Stacking of close-packed layers, with J₁, J₂, J₃, J₄ and K

An infinite stack of close-packed layers has each layer in position A, B or C, unlike the one below. Let σᵢ = +1 if the step to layer i is A→B, B→C or C→A, and −1 otherwise. The energy is the sum over i of w = −J₁σᵢ₋₁σᵢ − J₂σᵢ₋₂σᵢ − J₃σᵢ₋₃σᵢ − J₄σᵢ₋₄σᵢ − Kσᵢ₋₄σᵢ₋₃σᵢ₋₁σᵢ. Bound the least energy per layer, E₀, over all sequences, for (J₁, J₂, J₃, J₄, K) = (−3, −5, −3, −4, −1), (−4, −2, −3, −2, −1) and (4, −2, 5, 1, 3).

Call a layer h if its two neighbours have the same position, and c otherwise. Then σ changes sign exactly at the h layers, so the letters fix every term. A sequence is a walk v → v′ on 8 states, the last three symbols, and w(x) is the cost of appending x. For any function u, u(v′) − u(v) telescopes, so E₀ ≥ min [w + u(v′) − u(v)] over all steps. Any cycle's mean cost is an upper bound, and the best u reaches the minimum mean cycle.

For (−3, −5, −3, −4, −1), no step is cheaper than appending h to ccc, so E₀ ≥ −3 − 5 − 3 − 4 − 1 = −16.

v | w(c) | w(h)
ccc | 16 | −16
cch | −8 | 8
chc | 2 | −2
chh | 6 | −6
hcc | 6 | −6
hch | −2 | 2
hhc | 8 | −8
hhh | −4 | 4

Write the state as abd, with c = +1 and h = −1. A linear program finds the best polynomial u of each degree.
Karp's algorithm finds the cycle (cch) = 6H, which gives E₀ ≤ −4. Gaps are relative to the full range of the energy per layer, from the minimum to the maximum mean cycle, 20.
Degree 1, 3 coefficients: u = −4b − 3d gives E₀ ≥ −10, a gap of 30%.
Degree 2, 6 coefficients: u = (−8a − 12b − 9d − 7ab − 7bd)/3 gives E₀ ≥ −16/3, a gap of 6.7%.
Degree 3, 7 coefficients: u = −2a − 2b − 2d − 2ab − 3bd − abd gives E₀ ≥ −4. Then no excess Δ = w + u(v′) − u(v) + 4 is negative:

v | u | Δ(c) | Δ(h)
ccc | −12 | 20 | 0
cch | 0 | 0 | 12
chc | 4 | 0 | 4
chh | 0 | 12 | 0
hcc | −2 | 0 | 0
hch | 6 | 0 | 0
hhc | 2 | 8 | 0
hhh | 2 | 0 | 8

Δ vanishes along cch → chc → hcc → cch, which repeats (cch), the polytype 6H with layers ABCACB, so E₀ = (J₂ + 3J₃ + J₄ − J₁ − 3K)/3 = −4. Other cycles, such as (ccch) = 8H and (chhh) = 8H, have no excess either. In all, 9 steps on 8 states lie on such cycles. The largest eigenvalue of their adjacency matrix is the root 1.2207 of x⁴ − x − 1, whose logarithm, 0.199, is the residual entropy per layer. Now vary J₂ alone. As E₀ is concave, certificates at the crossings and limits (not shown) prove the whole table.

a ground state | E₀ | range
(ch) = 4H | 3 + J₂ | J₂ ≤ −8
(cch) = 6H | (J₂ − 7)/3 | −8 ≤ J₂ ≤ −5
(ccch) = 8H | −4 | −5 ≤ J₂ ≤ 3
(h) = 2H | −1 − J₂ | J₂ ≥ 3

For (−4, −2, −3, −2, −1), no step is cheaper than appending h to ccc, so E₀ ≥ −4 − 2 − 3 − 2 − 1 = −12.

v | w(c) | w(h)
ccc | 12 | −12
cch | −2 | 2
chc | 2 | −2
chh | 8 | −8
hcc | 6 | −6
hch | 0 | 0
hhc | 4 | −4
hhh | 2 | −2

Karp's algorithm finds the cycle (chhh) = 8H, which gives E₀ ≤ −5/2. Gaps are relative to the full range, 29/2.
Degree 1, 3 coefficients: u = (−6a − 8b − 7d)/2 gives E₀ ≥ −5, a gap of 17%.
Degree 2, 6 coefficients: u = (−4a − 7b − 7d − bd)/2 gives E₀ ≥ −4, a gap of 10%.
Degree 3, 7 coefficients: u = (−18a − 22b − 23d − 5ab − 14bd − 9abd)/8 gives E₀ ≥ −5/2. Then no excess Δ = w + u(v′) − u(v) + 5/2 is negative:

v | u | Δ(c) | Δ(h)
ccc | −91/8 | 29/2 | 2
cch | 1/8 | 3/2 | 11/2
chc | 9/8 | 0 | 3
chh | 9/8 | 23/2 | 0
hcc | −27/8 | 1/2 | 0
hch | 29/8 | 0 | 0
hhc | 17/8 | 1 | 0
hhh | 53/8 | 0 | 1/2

Δ vanishes along hhh → hhc → hch → chh → hhh, which repeats (chhh), the polytype 8H with layers ABCBCBAB, so E₀ = (J₁ − J₃ + 2J₄)/2 = −5/2. No other cycle ties. A cheapest fault, …(chhh) h (chhh)…, pays 1/2 on hhh → hhh. Now vary K alone.

a ground state | E₀ | range
(ch) = 4H | K | K ≤ −5/2
(chhh) = 8H | −5/2 | −5/2 ≤ K ≤ −1/2
(h) = 2H | −3 − K | K ≥ −1/2

For (4, −2, 5, 1, 3), no step is cheaper than appending c to chh, so E₀ ≥ −4 − 2 − 5 − 1 − 3 = −15.

v | w(c) | w(h)
ccc | −11 | 11
cch | −3 | 3
chc | 1 | −1
chh | −15 | 15
hcc | −3 | 3
hch | 1 | −1
hhc | 5 | −5
hhh | −7 | 7

Degree 1, 3 coefficients: u = −4a gives E₀ ≥ −11. Then no excess Δ = w + u(v′) − u(v) + 11 is negative:

v | u | Δ(c) | Δ(h)
ccc | −4 | 0 | 22
cch | −4 | 8 | 14
chc | −4 | 20 | 18
chh | −4 | 4 | 34
hcc | 4 | 0 | 6
hch | 4 | 4 | 2
hhc | 4 | 16 | 6
hhh | 4 | 4 | 18

Δ vanishes along ccc → ccc, which repeats (c), the polytype 3C with layers ABC, so E₀ = −J₁ − J₂ − J₃ − J₄ − K = −11. No other cycle ties. A cheapest fault, …(c) hccc (c)…, pays 22 on ccc → cch, 8 on cch → chc and 20 on chc → hcc, or 50 in all. Now vary J₂ alone.

a ground state | E₀ | range
(ch) = 4H | 2 + J₂ | J₂ ≤ −25/2
(chh) = 9R | (J₂ − 19)/3 | −25/2 ≤ J₂ ≤ −5
(c) = 3C | −13 − J₂ | J₂ ≥ −5